A donor off centre in a square quantum well in a magnetic field

An electron between hard walls at z = 0 and 0.25 has H = ½(p + A)² − 1/r, with r measured from z = 0.0625 on the axis, and A = (−y, x), in effective atomic units. In the continuum, enclose E, the lowest level with L_z = 0, measured from 8π² + 1.

Bounds are rounded outwards (lower ones down, upper ones up), with the costs Δ rounded down, and θ and the lowest K up. Percentages come from the printed bounds, and the one after “at most” is rounded up.

With ρ the distance in the plane, 1/r ≤ 1/ρ, and dropping the diamagnetic term gives the two-dimensional level n = 1/2, E ≥ −2 − 1, the last term being B(L_z − 1)/2.

Subband n is sin(nπz/0.25). The next six subbands, 2, 3, 4, 5, 6 and 7, cost 3, 8, 15, 24, 35 and 48 times 8π² more than the lowest, or at least Δ = 236, 631, 1184, 1894, 2763 and 3789. Hydrogen's ground state and the diamagnetic inequality give ⟨1/r⟩ ≤ √(2⟨K⟩) for the whole kinetic energy K. The ratio of that bound to K's excess over the threshold falls as K grows. So in the higher subbands it is greatest at their lowest K, about 317, where it's √634/236 ≤ θ = 0.11. So 0.89Δ is left after the attraction. Let V(ρ) be the elements of 1/r from the lowest subband, with V₁ the diagonal one. Keeping that subband alone, the planar well of depth V₁ bounds E from above. Completing a square with each higher subband's remaining cost gives the deeper well W = V₁ + ΣV²/(0.89Δ), which bounds it from below. The table shows three of the V. Its W sums five, unrounded, and charges the rest of the variance to the sixth Δ.
ρ | 1/ρ | V₁ | V to 2 | V to 3 | V to 4 | variance of 1/r | W | 0.92/ρ + 0.13 + 0.5ρ²
0.01 | 100 | 25.6 | 18 | 6.8 | −2.6 | 540 | 27.3 | 92.1
0.02 | 50.0 | 20.1 | 11 | 2.8 | −2.0 | 160 | 20.7 | 46.1
0.03 | 33.3 | 16.9 | 7.7 | 1.1 | −1.4 | 68 | 17.2 | 30.8
0.05 | 20.0 | 13.0 | 4.2 | 0.0050 | −0.71 | 18 | 13.1 | 18.5
0.09 | 11.1 | 8.95 | 1.6 | −0.27 | −0.17 | 2.7 | 8.96 | 10.4
0.2 | 5.00 | 4.69 | 0.27 | −0.091 | 4.4e-4 | 0.081 | 4.69 | 4.75
0.3 | 3.33 | 3.23 | 0.092 | −0.035 | 0.0035 | 0.0096 | 3.23 | 3.24
0.5 | 2.00 | 1.98 | 0.021 | −0.0087 | 0.0014 | 5.4e-4 | 1.98 | 2.10
0.8 | 1.25 | 1.24 | 0.0054 | −0.0022 | 4.0e-4 | 3.4e-5 | 1.24 | 1.60
1 | 1.00 | 0.997 | 0.0028 | −0.0012 | 2.1e-4 | 9.2e-6 | 0.997 | 1.55
The last column is proved to exceed W, so E ≥ −1 − 0.13 − 0.92²/(2·0.5²) ≥ −2.83. The mean squared separation along z is 0.0625·(7/48 − 0.5/π²) ≈ 0.005948, so far out V₁ ≈ 1/ρ − 0.00297/ρ³.

Fine staircases put V₁'s level between −2.23130 and −2.22805, so E ≤ −2.22805. All the V² add up to the variance of 1/r in the lowest subband, so W's sum can stop after a few terms, with the remainder charged to the next Δ:
terms | next Δ | lower | gap/binding | seconds
0 | 236 | −2.23980 | 0.53% | 0.5
1 | 631 | −2.23795 | 0.44% | 0.5
2 | 1184 | −2.23751 | 0.42% | 0.6
3 | 1894 | −2.23734 | 0.42% | 0.6
5 | 3789 | −2.23724 | 0.41% | 0.6
So one subband misses at most 0.42% of the binding energy, which is taken at the upper bound. The staircases' own error is 35% of the last gap.

The one-subband state has ⟨ρ⟩ ≈ 0.538 and ⟨V₁⟩ ≈ 2.88, and ⟨V²⟩/Δ is 1.2/236 ≈ 0.0051 for 2, 0.093/631 ≈ 1.5e-4 for 3, 0.027/1184 ≈ 2.3e-5 for 4, 0.12/1894 ≈ 6.3e-5 for 5 and 0.11/2763 ≈ 4.0e-5 for 6 (uncertified).

Moving the donor (at the centre only odd n couple):
its z | θ | lower | upper | gap/binding
0.125 | 0.06 | −2.42921 | −2.42276 | 0.27%
0.09375 | 0.11 | −2.37512 | −2.36637 | 0.37%
0.0625 | 0.11 | −2.23724 | −2.22805 | 0.41%
0.03125 | 0.11 | −2.07375 | −2.06793 | 0.28%
0 | 0.11 | −1.92952 | −1.92598 | 0.18%
−0.0625 | 0.11 | −1.71208 | −1.70982 | 0.13%